Testing a 2-RDM bound against second-order perturbation theory: 6 electrons in 6 orbitals of the molecule C=C=[Si](N)CN with its C5–H12 bond stretched to 1.90 Å

The molecule C₃H₈N₂Si (SMILES C=C=[Si](N)CN, with its heavy atoms numbered from the left), with its C5–H12 bond stretched from 1.10 to 1.90 Å. Bond lengths in Å: C2–Si 1.76. We keep 6 electrons in 6 localized RHF/6-31G* orbitals, and freeze the other 48. Filled in the mean field: 1 = σ(Si–C5), 2 = σ(C5–H12), 3 = π(C2–Si). Empty: 4 = π*(C2–Si), 5 = σ*(C5–H12), 6 = σ*(Si–C5).

H = Σ h_pq E_pq + ½ Σ (pq|rs)(E_pq E_rs − δ_qr E_ps), where E_pq = a_p†a_q + b_p†b_q, and a and b annihilate up and down electrons. Our bounds are for this finite model, defined by these rounded integrals, with h_pq = h_qp, (pq|rs) = (qp|rs) = (rs|pq) and all others zero. Repulsion integrals under 8 were replaced by their mean field. All energies are in millihartree.
h11 = −2406, h22 = −1848, h33 = −1524, h44 = −1308, h55 = −1662, h66 = −1508, h12 = −71, h13 = −19, h14 = −31, h15 = −43, h16 = 137, h23 = 5, h25 = −214, h26 = 31, h34 = 54, h36 = −19, h45 = −13, h46 = 42, h56 = 46
(11|11) = 633, (11|22) = 332, (11|33) = 238, (11|44) = 275, (11|55) = 387, (11|66) = 496, (22|22) = 471, (22|33) = 168, (22|44) = 177, (22|55) = 464, (22|66) = 280, (33|33) = 402, (33|44) = 360, (33|55) = 168, (33|66) = 254, (44|44) = 367, (44|55) = 182, (44|66) = 290, (55|55) = 507, (55|66) = 327, (66|66) = 444
(12|12) = 20, (14|14) = 12, (15|15) = 25, (16|16) = 107, (25|25) = 153, (26|26) = 10, (34|34) = 105, (36|36) = 10, (46|46) = 22, (56|56) = 15
(11|14) = 20, (11|16) = −78, (11|25) = 115, (11|26) = −17, (11|34) = −45, (11|36) = 10, (11|46) = −23, (22|12) = 27, (22|14) = 9, (22|15) = 22, (22|16) = −60, (22|25) = −22, (22|26) = 8, (22|34) = −13, (22|46) = −12, (33|14) = −8, (33|16) = 31, (33|25) = 13, (33|26) = −9, (33|34) = 63, (33|46) = 14, (44|14) = −11, (44|16) = 37, (44|25) = 23, (44|26) = −13, (44|34) = 21, (44|36) = 8, (55|12) = 21, (55|14) = 14, (55|15) = 17, (55|16) = −92, (55|25) = 23, (55|26) = 9, (55|34) = −17, (55|46) = −15, (66|12) = −11, (66|14) = 12, (66|16) = −37, (66|25) = 92, (66|26) = −15, (66|34) = −43, (66|46) = −15
(12|15) = 21, (12|16) = −12, (12|56) = −12, (13|34) = −8, (13|46) = −8, (14|16) = −11, (14|46) = 11, (15|26) = −8, (15|56) = −16, (16|25) = −44, (16|26) = −9, (16|34) = −10, (16|46) = 8, (25|34) = −10, (25|56) = 8, (26|56) = 10, (34|46) = 18, (36|46) = −9

To see why a bound on the energy E of the lowest singlet is loose, we weaken the correlation. Let F = Σ ε_p n_p, where ε is the diagonal of the Fock matrix, and replace H by F + λ(H − F). Does the bound get the energy right to second order in λ, and which conditions make it do so? The variational 2-RDM (two-electron reduced density matrix) lower bound, or bootstrap, is a semidefinite program. Its unknowns are the one- and two-body moments (expectation values), and it minimizes ⟨H⟩ under conditions that the true state meets. The moments that it finds, the minimizer, need not be those of any state. They can be taken real, and averaged over spin rotations. We start with the sum rules ⟨N⟩ = 6, ⟨E_pq N⟩ = 6⟨E_pq⟩ and ⟨S²⟩ = 0, and with ⟨O†O⟩ ≥ 0 for every O that removes two electrons (the P condition), adds two (Q) or moves one (G). At each step we try further conditions, shortlist them by their results, and from that list keep the cheapest that gains at least nine tenths as much as the best, as λ → 0 when we aim at weak coupling and otherwise at λ = 1.

For orbital 1, say, α1 = a1†a1, β1 = b1†b1, α1′ = 1 − α1, n1 = E11, m1 = 2 − n1, S1 is its spin, and z1, s1 and d1 project on zero, single and double occupation. A configuration lists the number of electrons in each orbital. The upper bound comes from a trial state, here the lowest singlet eigenvector, at −7206.512. Its main configurations, with their weights rounded down, are 222000 90.6%, 202020 4.9%, 220200 3.0%, 022002 0.47%, 112011 0.25%, 200220 0.16%. Numbers are computed in floating point unless they are called proved. Proved bounds are rounded outwards. Unproved energies and gains can be off by 1 in their last digit, as we round them so that they add up. Working uses the printed numbers, an expectation value given without working uses the unrounded moments, and a 0 may be a small number rounded.

The ε_p = h_pp + Σ_i [2(pp|ii) − (pi|pi)], summed over filled i, are −653, −397, −310, 199, 198 and 425. The mean-field determinant has ⟨H⟩ = −7138.
Second-order perturbation theory lowers the energy by λ² times the sum over excitations of a squared matrix element divided by the rise in F. That is 153²/1190 ≈ 19.67 for 22→55, 105²/1018 ≈ 10.83 for 33→44, 107²/2156 ≈ 5.31 for 11→66, 4(8² − (−8)·(−44) + 44²)/1673 ≈ 3.94 for 12→56, 25²/1702 ≈ 0.37 for 11→55, 4·10²/1104 ≈ 0.36 for 23→45, 4·10²/1587 ≈ 0.25 for 13→46, 2·11²/1930 ≈ 0.13 for 11→46 and 0.32 for the rest, which add up to 41.18.

At λ = 1, ½ and ¼, the lowest singlet's energy less the determinant's, divided by λ², is −68.512, −51.348 and −45.674. The gaps that P, Q and G leave, divided by λ², are 2.419, 1.291 and 0.986. Their limit as λ → 0 comes from another semidefinite program, for the first- and second-order changes in the moments, and is 0.805. It isn't zero, so P, Q and G get even the second-order energy wrong.

Step 1. We aim at weak coupling, and look at λ = ¼, with the lowest eigenvector there as the trial state. We show a few of the moments, rounded, in units of 10⁻⁶. We mostly pick ones that differ a lot from the trial state's, or that a test below depends on.
moment | meaning | trial state | minimizer
d5 | σ*(C5–H12) doubly occupied | 1327 | 1355
z1 | σ(Si–C5) empty | 202 | 244
m1m3 | holes in σ(Si–C5) times holes in π(C2–Si) | 12 | 473
m3n6 | holes in π(C2–Si) times electrons in σ*(Si–C5) | 23 | 422
S2·S5 | spin correlation of σ(C5–H12) and σ*(C5–H12) | −129 | −125
E61² | a pair from σ(Si–C5) to σ*(Si–C5) | −26783 | −27907
E21E65 | electrons from σ(Si–C5) to σ(C5–H12) and from σ*(C5–H12) to σ*(Si–C5) | 809 | 997
Against the trial state, the minimizer changes the terms of H that move no electrons by +0.066. Among the others, it saves most on moving a pair from σ(Si–C5) to σ*(Si–C5) (−0.030), then two electrons from σ(Si–C5) and σ(C5–H12) to σ*(C5–H12) and σ*(Si–C5) (−0.018), then a pair from σ(C5–H12) to σ*(C5–H12) (−0.017).
With K = n4 + n5 + n6 electrons excited, ⟨K(K − 1)⟩/⟨K⟩ would be 1 for double excitations alone. It is 1.00 in the trial state and 1.41 in the minimizer, whose excitations come in larger bunches.

To leading order, a double excitation's probability is the square of its amplitude, the moment that moves two electrons from given filled to given empty spin orbitals. So the sum of those squares, divided by half the number of excited electrons, should be at most 1 to that order. It is 0.997 in the trial state and 1.031 in the minimizer, which gets more amplitude than it pays for in excited electrons.

To find the numbered tests, we scan thousands of simple inequalities at the minimizer, and pick a few that it breaks, favouring short ones with a large estimated gain.

(1) An odd number of electrons in σ(C5–H12) leaves a net spin. With Y = m2 − 1 and T = S2 + 2 S5, Y + 2Tz is odd, so its square is at least 1, and averaging over rotations gives 3Y² + 4T² ≥ 3.
⟨Y²⟩ = ⟨1 − m2 + 2 z2⟩ = 1000000 − 2855 + 2(1332) = 999809
⟨T²⟩ = ⟨¾ s2 + 3 s5 + 4 S2·S5⟩ = ¾(191) + 3(150) + 4(−125) ≈ 93
⟨3Y² + 4T² − 3⟩ = 3(999809) + 4(93) − 3000000 = −201, which is impossible. The trial state gives 110.

Erdahl's T2 condition is ⟨O†O + OO†⟩ ≥ 0 for any sum O of products of a creator followed by two annihilators. The three-body terms cancel.
(2) This tests the amplitude for moving two electrons from σ(Si–C5) and σ*(C5–H12) to σ(C5–H12) and σ*(Si–C5) with the T2 operators u = b1†a1a6 and v = b2†a1a5, writing (u,v) for ⟨u†v + vu†⟩.
(u,u) = ⟨α1β1′α6 + α1′β1α6′⟩ = ⟨½ m1 − z1 + ⅔ S1·S6⟩ = ½(609) − 244 + ⅔(−102) = −7.5, which is already impossible
(v,v) = ⟨α1β2′α5 + α1′β2α5′⟩ = ⟨½ m1 − ¼ m1m2 − ¼ m1n5 + ¼ m2n5 + ⅓ S1·S2 + ⅓ S1·S5 + ⅓ S2·S5⟩ = ½(609) − ¼(456) − ¼(542) + ¼(5538) + ⅓(−41) + ⅓(46) + ⅓(−125) = 1399.5
(u,v) = ⟨−a6†b2†b1a5⟩ = ⟨−⅓ E21E65 − ⅙ E61E25⟩ = −⅓(997) − ⅙(−1190) = −134
For O = 11u + v, (O,O) = 121(−7.5) + 1399.5 + 22(−134) = −2456, which is impossible. The trial state gives 687.

T1 is like T2, but for products of three annihilators. T2′ extends T2 by letting each of its two squares add its own single annihilators, on any of the same orbitals, to O. Braces limit O to some orbitals. Three sets in braces give the orbitals for each of O's three factors. Doublet or quartet limits O to that spin.
A condition's cost is its number of Lagrange multipliers: one for an equation or inequality, and r(r + 1)/2 for each spin block with r rows, which makes 2034 for P, Q and G.
Several candidates are chosen in advance, with each factor on all the filled or all the empty orbitals. They include two blocks of T2′ that we already expect, together, to get the second order right. To search for good orbitals for another condition, we estimate the gains of many choices at the λ that we look at, solve with up to three of the most promising, and list the best at that λ. Other candidates may just take the orbitals of a numbered test. In all we solve with 19 conditions, and list 13.
condition | cost | gap/λ² at 1 | at ½ | at ¼ | as λ → 0
(2) with any coefficients | 3 | 2.252 | 1.131 | 0.865 | 0.715
(1) for every choice of orbitals | 30 | 2.419 | 1.261 | 0.938 | 0.745
quartet T2 on {1,2,5,6} | 300 | 1.461 | 0.544 | 0.338 | 0.226
T2 on {1,2,3}†{4,5,6}{4,5,6} | 423 | 2.419 | 1.291 | 0.986 | 0.805
T2′ on {2,5,6}†{1,5}{1,2,5} | 573 | 2.065 | 0.902 | 0.631 | 0.515
T2′ on {1,2,6} | 606 | 2.125 | 1.042 | 0.763 | 0.592
T2′ on {1,2,3}†{4,5,6}{4,5,6} | 825 | 1.974 | 0.666 | 0.302 | 0.060
T2′ on {4,5,6}†{1,2,3}{1,2,3} | 825 | 2.004 | 0.772 | 0.424 | 0.220
T1 on {1,2,4,5,6} | 875 | 1.006 | 0.261 | 0.123 | 0.081
T2′ on {1,2,3}†{4,5,6}{4,5,6} plus T2′ on {4,5,6}†{1,2,3}{1,2,3} | 1650 | 1.880 | 0.615 | 0.252 | 0.000
T2 on {1,2,3}†{1,2,3}{4,5,6} | 1863 | 1.623 | 0.519 | 0.307 | 0.239
T2 on {4,5,6}†{1,2,3}{4,5,6} | 1863 | 1.862 | 0.748 | 0.490 | 0.371
doublet T1 | 2485 | 0.683 | 0.150 | 0.064 | 0.043
The cheapest that gets the second order right, to these digits, is T2′ on {1,2,3}†{4,5,6}{4,5,6} plus T2′ on {4,5,6}†{1,2,3}{1,2,3}. We keep T2′ on {1,2,3}†{4,5,6}{4,5,6}.

Step 2. We aim at weak coupling, and look at λ = ¼, with the lowest eigenvector there as the trial state.
moment | meaning | trial state | minimizer
m1m2 | holes in σ(Si–C5) times holes in σ(C5–H12) | 161 | 624
m1m3 | holes in σ(Si–C5) times holes in π(C2–Si) | 12 | 663
m1n5 | holes in σ(Si–C5) times electrons in σ*(C5–H12) | 214 | 741
n4n5 | electrons in π*(C2–Si) times electrons in σ*(C5–H12) | 26 | 622
E52² | a pair from σ(C5–H12) to σ*(C5–H12) | −72419 | −72619
⟨K(K − 1)⟩/⟨K⟩ is 1.47, against 1.00 in the trial state.

The ratio of squared amplitudes to excited pairs is now 0.998.

(3) An odd number of electrons in σ(Si–C5), σ*(C5–H12) and σ*(Si–C5) leaves a net spin. With Y = m1 − n5 − n6 + 1 and T = S1 + S5 + S6, Y + 2Tz is odd, so 3Y² + 4T² ≥ 3.
⟨Y²⟩ = ⟨1 + 3 m1 − n5 − n6 + 2 z1 + 2 d5 + 2 d6 − 2 m1n5 − 2 m1n6 + 2 n5n6⟩ = 1000000 + 3(593) − 2857 − 550 + 2(210) + 2(1343) + 2(198) − 2(741) − 2(935) + 2(415) = 999352
⟨T²⟩ = ⟨¾ s1 + ¾ s5 + ¾ s6 + 2 S1·S5 + 2 S1·S6 + 2 S5·S6⟩ = ¾(173) + ¾(171) + ¾(153) + 2(37) + 2(−118) + 2(−30) ≈ 151
⟨3Y² + 4T² − 3⟩ = 3(999352) + 4(151) − 3000000 = −1340, which is impossible. The trial state gives 137.

(4) This tests the amplitude for moving two electrons from σ(C5–H12) and σ*(C5–H12) to σ(Si–C5) and σ*(Si–C5) with the T2′ operators u = E26a1, v = a1E15 and w = n6a5.
(u,u) = ⟨m1 − ½ m1m2 − ½ m1n6 + ½ m2n6 − 2 S2·S6⟩ = 593 − ½(624) − ½(935) + ½(334) − 2(26) = −71.5, which is already impossible
(v,v) = ⟨m1 − z1 − 2 S1·S5⟩ = 593 − 210 − 2(37) = 309
(w,w) = ⟨n6 + 2 d6⟩ = 550 + 2(198) = 946
(u,v) = ⟨E62E15⟩ = 146
(u,w) = ⟨−½ E62E15⟩ = −½(146) = −73
(v,w) = ⟨½ m1n6⟩ = ½(935) = 467.5
For O = 3u − 2v + w, (O,O) = 9(−71.5) + 4(309) + 946 − 12(146) + 6(−73) − 4(467.5) = −2521.5, which is impossible. The trial state gives 564.

Three-positivity is ⟨O†O⟩ ≥ 0 for every O with terms of degree one and three, with the three-body moments as new unknowns.
We solve with 18 conditions, and list 10.
condition | cost | gap/λ² at 1 | at ½ | at ¼ | as λ → 0
(4) with any coefficients | 6 | 1.897 | 0.611 | 0.274 | 0.060
(3) for every choice of orbitals | 20 | 1.913 | 0.629 | 0.278 | 0.060
T1 on {1,2,3}{1,2,3}{4,5,6} | 423 | 1.553 | 0.412 | 0.169 | 0.042
T2′ on {4,5,6}†{1,2,3}{1,2,3} | 825 | 1.880 | 0.615 | 0.252 | 0.000
T1 on {1,2,4,5,6} | 875 | 0.951 | 0.238 | 0.099 | 0.037
T2′ on {1,2,4,5}†{1,2}{5,6} | 1039 | 1.541 | 0.453 | 0.200 | 0.059
three-positivity on {1,2,6} | 1094 | 1.785 | 0.572 | 0.251 | 0.040
doublet T2 on {1,2,4,5,6}†{1,6}{2,5,6} | 1540 | 1.400 | 0.421 | 0.181 | 0.042
T2 on {4,5,6}†{1,2,3}{4,5,6} | 1863 | 1.628 | 0.466 | 0.192 | 0.038
T2 on {1,2,3}†{1,2,3}{4,5,6} | 1863 | 1.573 | 0.431 | 0.180 | 0.057
The cheapest that gets the second order right, to these digits, is T2′ on {4,5,6}†{1,2,3}{1,2,3}. We keep T2′ on {4,5,6}†{1,2,3}{1,2,3}.

Step 3. We aim at full strength, and look at λ = 1. The unit is now 10⁻⁴.
moment | meaning | trial state | minimizer
d5 | σ*(C5–H12) doubly occupied | 517 | 539
m1m2 | holes in σ(Si–C5) times holes in σ(C5–H12) | 46 | 162
m1m3 | holes in σ(Si–C5) times holes in π(C2–Si) | 12 | 168
m1n4 | holes in σ(Si–C5) times electrons in π*(C2–Si) | 18 | 153
E61E52 | electrons from σ(Si–C5) to σ*(Si–C5) and from σ(C5–H12) to σ*(C5–H12) | 890 | 991
Against the trial state, the minimizer changes the terms of H that move no electrons by +2.68. Among the others, it saves most on moving two electrons from σ(Si–C5) and σ(C5–H12) to σ*(C5–H12) and σ*(Si–C5) (−0.94), then a pair from σ(C5–H12) to σ*(C5–H12) (−0.82), then a pair from σ(Si–C5) to σ*(Si–C5) (−0.75).
⟨K(K − 1)⟩/⟨K⟩ is 1.34, against 1.09 in the trial state.

(5) The spin of σ(Si–C5) can couple to σ*(C5–H12) only while that holds one electron, and S1·S5 is −¾ in a singlet and ¼ in a triplet. So S1·S5 ≤ ¼ s5.
⟨¼ s5 − S1·S5⟩ = ¼(36) − 16 = −7, which is impossible. The trial state gives 4.2.

(6) This tests the amplitude for moving an electron from σ(C5–H12) to σ*(Si–C5) with the T2 operators u = E26a1 and v = n4a1.
(u,u) = ⟨m1 − ½ m1m2 − ½ m1n6 + ½ m2n6 − 2 S2·S6⟩ = 174 − ½(162) − ½(293) + ½(104) − 2(12) = −25.5, which is already impossible
(v,v) = ⟨n4 + 2 d4⟩ = 689 + 2(337) = 1363
(u,v) = ⟨E62n4⟩ = 157
For O = 10u − v, (O,O) = 100(−25.5) + 1363 − 20(157) = −4327, which is impossible. The trial state gives 2380.

We can ask that a few orbitals have a positive reduced density matrix, with only the electron numbers and spins that the other orbitals can complete. Its higher moments are new unknowns, shared with any other condition on those orbitals.
We solve with 9 conditions, and list 7.
condition | cost | gap/λ² at 1 | at ½ | at ¼ | as λ → 0
(6) with any coefficients | 3 | 1.811 | 0.600 | 0.248 | 0.000
(5) for every choice of orbitals | 30 | 1.868 | 0.614 | 0.252 | 0.000
density matrix of {1,2,5,6} | 860 | 1.089 | 0.308 | 0.110 | 0.000
T2 on {4,5,6}†{1,2,3}{4,5,6} | 1863 | 1.605 | 0.456 | 0.178 | 0.000
T2 on {1,2,3}†{1,2,3}{4,5,6} | 1863 | 1.488 | 0.384 | 0.140 | 0.000
T2 on {1,2,5}†{1,2,5}{2,4,5,6} | 2208 | 1.203 | 0.374 | 0.152 | 0.000
all of T1 | 2695 | 0.640 | 0.137 | 0.044 | 0.000
We keep all of T1.

Step 4. We aim at full strength, and look at λ = 1.
moment | meaning | trial state | minimizer
m2m3 | holes in σ(C5–H12) times holes in π(C2–Si) | 71 | 35
m2n4 | holes in σ(C5–H12) times electrons in π*(C2–Si) | 72 | 39
m3n5 | holes in π(C2–Si) times electrons in σ*(C5–H12) | 72 | 41
E52² | a pair from σ(C5–H12) to σ*(C5–H12) | −4404 | −4425
E61E52 | electrons from σ(Si–C5) to σ*(Si–C5) and from σ(C5–H12) to σ*(C5–H12) | 890 | 951
Against the trial state, the minimizer changes the terms of H that move no electrons by +1.29. Among the others, it saves most on moving two electrons from σ(Si–C5) and σ(C5–H12) to σ*(C5–H12) and σ*(Si–C5) (−0.51), then a pair from σ(C5–H12) to σ*(C5–H12) (−0.32), then two electrons from σ(C5–H12) and π(C2–Si) to π*(C2–Si) and σ*(C5–H12) (−0.22).

We solve with 7 conditions, and list 5.
condition | cost | gap/λ² at 1 | at ½ | at ¼ | as λ → 0
T1 on {1,2,3}{1,2,3}{4,5,6} | 423 | 0.640 | 0.137 | 0.044 | 0.000
density matrix of {1,2,5,6} | 860 | 0.534 | 0.114 | 0.030 | 0.000
T2 on {4,5,6}†{1,2,3}{4,5,6} | 1863 | 0.640 | 0.137 | 0.044 | 0.000
T2 on {1,2,3}†{1,2,3}{4,5,6} | 1863 | 0.640 | 0.137 | 0.043 | 0.000
T2 on {1,2,4,5,6}†{1,5,6}{1,2,5,6} | 3315 | 0.588 | 0.122 | 0.035 | 0.000
We keep the density matrix of {1,2,5,6}.

At λ = 1 the gap is now 0.534, and the error in the second-order energy has gone from 0.805 to 0.000. Leaving out each addition in turn would lose 0.001, 0.002, 0.555 and 0.106 at λ = 1. For comparison, P, Q and G would leave 0.668 with all of T1 at a cost of 2695, or 0.044 with all of T2′ at a cost of 30201.

For the conditions that we kept, the Lagrange multipliers write H as a constant plus terms with nonnegative expectation values (a sum-of-squares certificate, too long to print). Rounding them and the trial state, checking in exact arithmetic and rounding the result outwards proves −7207.047 ≤ E ≤ −7206.512.
Evaluating the certificate in the trial state shows where the remaining gap is, rounded so as to add up: 0.013 in P, 0.007 in Q, 0.334 in G, 0.004 in T2′ on {1,2,3}†{4,5,6}{4,5,6}, 0.004 in T2′ on {4,5,6}†{1,2,3}{1,2,3}, 0.106 in all of T1 and 0.066 in the density matrix of {1,2,5,6}.